Casimir inequalities for the spin-(2, ½, ½) Heisenberg distorted diamond chain

Each cell n ∈ ℤ has spins aₙ, bₙ and cₙ of lengths 2, ½ and ½ (ħ = 1), and

H = Σₙ [4 (aₙ·bₙ + cₙ·aₙ₊₁) + bₙ·cₙ + 8 (aₙ·cₙ + bₙ·aₙ₊₁)].

Bound the ground-state energy per cell, e, in exact rationals by adding angular momenta.

Bounds and percentage ranges are rounded outwards (lower ends down, upper ends up). The gap and percentages come from the printed bounds.

Averaged over n, let x = ⟨aₙ·bₙ + cₙ·aₙ₊₁⟩/2, y = ⟨bₙ·cₙ⟩ and z = ⟨aₙ·cₙ + bₙ·aₙ₊₁⟩/2, so that e = 8x + y + 16z. A block here is two groups of spins, with one coupling inside each and one between them. The pairs in a group of total length A add up to [A(A + 1) − Σs(s + 1)]/2, and groups of lengths A ≥ B have a scalar product in [−B(A + 1), AB]. A block's lowest level, averaged over its images under the lattice's symmetries, is a linear inequality on the means, and a linear program combines these.

Single bonds give x ≥ −3/2, y ≥ −3/4 and z ≥ −3/2, so e ≥ −12 − 3/4 − 24 = −147/4 = −36.75.

Blocks of three spins:
- With a₁ + b₁ of length 3/2 or 5/2, 5 c₁·(a₁ + b₁) + a₁·b₁ is at least −25/4 − 3/2 = −31/4 or −35/4 + 1 = −31/4, so x + 5y + 5z ≥ −31/4 (the last optimum had −51/4).
- b₁·(a₁ + a₂) ≥ −½×(4 + 1), so x + z ≥ −5/2 (was −3).
Then e = (1/5)(x + 5y + 5z) + (39/5)(x + z) + (36/5)z ≥ −31/20 − 39/2 − 54/5 = −637/20 = −31.85. An optimal point is x = −1, y = 3/20, z = −3/2.

Blocks of four spins:
- With b₁ + c₁ of length 0 or 1, (a₁ + a₂)·(b₁ + c₁) + 5 b₁·c₁ is at least 0 − 15/4 = −15/4 or −5 + 5/4 = −15/4, so 2x + 5y + 2z ≥ −15/4 (was −17/4).
Then e = (1/5)(2x + 5y + 2z) + (38/5)(x + z) + 8z ≥ −3/4 − 19 − 12 = −127/4 = −31.75. An optimal point is x = −1, y = 1/4, z = −3/2. Such blocks of five or six gain nothing in x, y and z alone.

All two-group blocks of up to six among seven consecutive spins (ordered a₁, b₁, c₁, a₂, …), with 12 unknowns, stay at −127/4.

From above, take products of blocks in which two groups at full length are coupled to their least total spin. The projection theorem gives the moments, and a bond between blocks has their product. Periods of 1, 2 and 3 cells were searched.
- Single spins, repeated every cell: point a₁ up and b₁, c₁ down. Then x = −1, y = 1/4 and z = −1, so e ≤ −95/4 = −23.75.
- Pairs, repeated every cell: couple a₂ with b₁ to total spin 3/2, pointing up, so that ⟨b₁·a₂⟩ = −3/2, ⟨aᶻ₂⟩ = 9/5 and ⟨bᶻ₁⟩ = −3/10; point c₁ down. Then x = (−27/50 − 9/10)/2 = −18/25, y = 3/20 and z = (−9/10 − 3/2)/2 = −6/5, so e ≤ −2481/100 = −24.81.
- Up to five spins, repeated every cell: couple a₂ with b₁ + c₂ (spin 1) to total spin 1, pointing up, so that, for example, ⟨b₁·a₂⟩ = −3/2, ⟨aᶻ₂⟩ = 3/2 and ⟨bᶻ₁⟩ = −1/4. Then x = −3/8, y = 1/16 and z = −3/2, so e ≤ −431/16 = −26.9375.

Numerically, weighted clusters of 9 spins certify e ≥ −30.088 (0.8 s for the best cluster tried), and a matrix-product state of bond dimension 32 certifies e ≤ −29.846 (0.8 s). The gap between the rational bounds −127/4 and −431/16 is 4.81, about 16% of |e| ≈ 29.846. By the numerical bounds, the rational lower bound's own error is 34 to 40% of that gap.

The matrix-product state has x = −1.007, y = 0.226 and z = −1.376 (uncertified). Its excess over −127/4 is the sum of each inequality's slack times its multiplier:

inequality | slack | multiplier | product
2x + 5y + 2z ≥ −15/4 | 0.114 | 1/5 | 0.023
x + z ≥ −5/2 | 0.117 | 38/5 | 0.889
z ≥ −3/2 | 0.124 | 8 | 0.992

These products, from the rounded means, add up to 1.904.

With coupling J on the z bonds, e = 8x + y + 2Jz. Other blocks then matter too:
- b₁·(a₁ + c₁) ≥ −½×(5/2 + 1), so x + y ≥ −7/4.
- With a₁ + c₁ of length 3/2 or 5/2, 5 b₁·(a₁ + c₁) + a₁·c₁ is at least −25/4 − 3/2 = −31/4 or −35/4 + 1 = −31/4, so 5x + 5y + z ≥ −31/4.

J | optimal x, y, z | e ≥
0 to 1/10 | −3/2, −1/4, 1 | −49/4 + 2J
1/10 to 1/5 | −3/2, 1/20, −1/2 | −239/20 − J
1/5 to 4 | −3/2, 1/4, −1 | −47/4 − 2J
4 to 16 | −1, 1/4, −3/2 | −31/4 − 3J